Partition function of an Ising antiferromagnet on a small-world ring

Spins σ = ±1 on sites a to m have H = −ΣJσσ′ over 19 bonds.
J = −1: ab, ad, ae, am, bc, bi, cd, cl, de, ef, fg, gh, gj, gl, hi, ij, jk, kl, lm
Bound ln Z at kT = 1.

Bounds are rounded outwards (lower ones down, upper ones up), and the gaps between them come from the printed numbers.

As a trial state, keep only the tree ad, bc, bi, cd, ef, fg, gh, gj, gl, ij, kl, lm. Correlations multiply along it, with t = tanh(1) = 0.76159, so the other bonds' J⟨σσ⟩ are: ab via dc, t³; ae via dcbijgf, −t⁸; am via dcbijgl, −t⁸; cl via bijg, t⁵; de via cbijgf, t⁷; hi via gj, t³; jk via gl, t³. Gibbs–Bogoliubov adds (3t³ + t⁵ + t⁷ − 2t⁸)/T to 13 ln 2 + 12 ln cosh(1), so ln Z ≥ 15.719. Retuning the tree's correlations gives 16.811, with lm moving most, to −0.30.

If a random tree contains each bond with probability ρ, then H is the mean of tree models with couplings J/ρ, and convexity bounds ln Z from above. With the two trees
ab, ad, bi, cd, cl, de, fg, gh, hi, ij, kl, lm
ad, ae, am, bc, bi, cd, ef, fg, gh, gj, gl, jk
equally likely, ln Z ≤ 13 ln 2 + 7 ln cosh(2) + 5 ln cosh(1) ≤ 20.455. Over all 8,478 spanning trees, ρ is the effective resistance: it runs from about 0.51 on ad to 685/942 on ef. The unrounded values give 20.212.

Any n sites can hold Σρ ≤ n − 1, and within that limit the best ρ evens out |J|/ρ. The densest part is the whole graph, with Σ|J| = 19 for twelve tree bonds. So ln Z ≤ 13 ln 2 + 12 ln cosh(19/12) ≤ 20.189, whatever the signs.

Splitting Z by the relative signs of some spins merges them into one, which feels the sum of their fields. Each line bounds one branch's ln Z with its own best ρ, after any constant ΣJσσ′/T among the merged spins.
d = e: field −2a − c − f; −1 + 12 ln 2 + ln cosh(2) + 10 ln cosh(8/5) ≤ 18.1109
d = −e: field −c + f; 1 + 12 ln 2 + 11 ln cosh(16/11) ≤ 18.2772
d = e = b: field −3a − 2c − f − i; −1 + 11 ln 2 + ln cosh(3) + ln cosh(2) + 8 ln cosh(13/8) ≤ 18.0182
d = e = −b: field −a − f + i; −1 + 11 ln 2 + 9 ln cosh(13/9) + ln cosh(1) ≤ 14.3074
d = −e = b: field −a − 2c + f − i; 1 + 11 ln 2 + ln cosh(2) + 7 ln cosh(11/7) + 2 ln cosh(3/2) ≤ 18.1043
d = −e = −b: field a + f + i; 1 + 11 ln 2 + 9 ln cosh(13/9) + ln cosh(1) ≤ 16.3074
d = e = b = h: field −3a − 2c − f − g − 2i; −1 + 10 ln 2 + ln cosh(3) + 2 ln cosh(2) + 6 ln cosh(11/6) ≤ 17.884
d = e = b = −h: field −3a − 2c − f + g; −1 + 10 ln 2 + ln cosh(3) + ln cosh(2) + 4 ln cosh(7/4) + 2 ln cosh(3/2) + ln cosh(1) ≤ 16.057
d = e = −b = h: field −a − f − g; −1 + 10 ln 2 + 2 ln cosh(3/2) + 5 ln cosh(7/5) + 2 ln cosh(1) ≤ 12.340
d = e = −b = −h: field −a − f + g + 2i; −1 + 10 ln 2 + ln cosh(2) + 3 ln cosh(5/3) + 4 ln cosh(3/2) + ln cosh(1) ≤ 14.138
d = −e = b = h: field −a − 2c + f − g − 2i; 1 + 10 ln 2 + 2 ln cosh(2) + 5 ln cosh(9/5) + 2 ln cosh(3/2) ≤ 17.962
d = −e = b = −h: field −a − 2c + f + g; 1 + 10 ln 2 + ln cosh(2) + 3 ln cosh(5/3) + 4 ln cosh(3/2) + ln cosh(1) ≤ 16.138
d = −e = −b = h: field a + f − g; 1 + 10 ln 2 + 2 ln cosh(3/2) + 5 ln cosh(7/5) + 2 ln cosh(1) ≤ 14.340
d = −e = −b = −h: field a + f + g + 2i; 1 + 10 ln 2 + ln cosh(2) + 3 ln cosh(5/3) + 4 ln cosh(3/2) + ln cosh(1) ≤ 16.138
The table sums Z over these branches and those of further splits, giving each its own retuned tree for the lower bound. The spins are picked greedily for the upper bound, in an untimed search. Gaps are relative to ln Z − 13 ln 2, which by enumeration is 8.239.
spins merged | ln Z ≥ | ln Z ≤ | gap | time
de | 16.870 | 18.891 | 25% | 0.1 s
deb | 16.967 | 18.849 | 23% | 0.2 s
debh | 17.036 | 18.858 | 22% | 0.4 s
debhf | 17.045 | 18.359 | 16% | 0.6 s
debhfl | 17.075 | 18.278 | 15% | 1 s
debhfla | 17.237 | 17.387 | 1.8% | 2 s
debhflaj | 17.249 | 17.250 | 0.012% | 0.3 s

Of one ring of 3 bonds, that one is frustrated; of three rings of 4 bonds, none is frustrated. Enumeration gives the levels −15 (×6), −13 (×14), −11 (×54), −9 (×168), … and ln Z = 17.250. Bethe's choice ρ = 1 gives 17.253, which the bounds already show to be too high. At other temperatures, without branching, ln Z is bounded as follows.
T | tree ≥ | exact | reweighted ≤
4 | 9.39 | 9.59 | 9.93
2 | 10.72 | 11.30 | 12.44
1/2 | 31.44 | 31.84 | 38.72
1/4 | 61.38 | 61.79 | 76.70